Proving the ground-state spin of an eight-site piece of the triangular lattice as a site energy varies

The sites, with one orbital each, lie on a triangular grid:

 1   2   3
   4       5   6
         7   8

The 10 nearest-neighbour bonds are 1–2–3, 5–6, 7–8, 1–4, 2–4, 3–5, 5–7, 5–8 and 6–8. The Hamiltonian is H = −t Σ hᵢⱼ + U Σ nᵢ↑nᵢ↓, where hᵢⱼ = Σσ (c†ᵢσ cⱼσ + h.c.) hops along a bond. Here t = 1 and U = 4, so energies are in units of t.

Let H(λ) be this Hamiltonian with the energy of site 8 lowered by λ. E(S) is the finite model's lowest energy with eight electrons and total spin S. Which spin is lowest at each point of 1.5 ≤ λ ≤ 4?

Lower bounds are rounded down, intervals where the spin is proved are rounded inwards, and those that contain a crossing outwards. Percentages come from the printed intervals.

Values on a grid prove nothing in between, but each E is a minimum of functions linear in λ, and so is concave. It therefore lies above the chord through any two lower bounds, between their points, and below the straight line ⟨H(λ)⟩ of any one trial state, whose slope is that state's occupation of the shifted sites, with a minus sign. The lower bounds below come from verified Cholesky factorizations (the numbers of multiplets are 1764 for S = 0 and 2352 for S = 1; 11 s in all), and the lines from the lowest state at each point, rounded upwards.

λ | E(0) ≥ | line above E(0) | E(1) ≥ | line above E(1) | other spins ≥
1.5 | −6.2301 | −4.5434 − 1.1244λ | −6.0375 | −4.2408 − 1.1977λ | −5.4898
2.8 | −7.7637 | −4.2795 − 1.2443λ | −7.7481 | −3.6646 − 1.4583λ | −7.1379
3 | −8.0150 | −4.2076 − 1.2691λ | −8.0451 | −3.51 − 1.5116λ | −7.4118
4 | −9.5661 | −2.4898 − 1.769λ | −9.6883 | −2.647 − 1.7602λ | −8.8822

The lines above E(0) from λ = 1.5 and 2.8 meet at λ ≈ 2.201, at a height of −7.0182. The nearest rival chord, under E(1), is at −6.9599 there and clears both ends too, so S = 0 on that whole interval. Between λ = 2.8 and 3, the chord under E(1) minus the line −4.2795 − 1.2443λ above E(0) goes from 0.01544 to −0.0327, which gives S = 0 from 2.8 up to 2.864. Between λ = 3 and 2.8, the chord under E(0) minus the line −3.51 − 1.5116λ above E(1) goes from 0.0298 to −0.02122, which gives S = 1 from 3 down to 2.884. The points were chosen one at a time, each near the middle of a long stretch that was still open. Using every interval's chords and the lines from its two ends, they decide this much:

point added | proved | share of the range left open
1.5 and 4 | S = 0 on (1.5, 2.07); S = 1 on (3.72, 4) | 66%
3 | S = 0 on (1.5, 2.56); S = 1 on (2.91, 4) | 14%
2.8 | S = 0 on (1.5, 2.864); S = 1 on (2.879, 4) | 0.60%

The singlet and the triplet cross somewhere in 2.864 ≤ λ ≤ 2.879. At λ = 2.8 their lines' slopes are −1.2443 and −1.4583, so raising λ favours the triplet.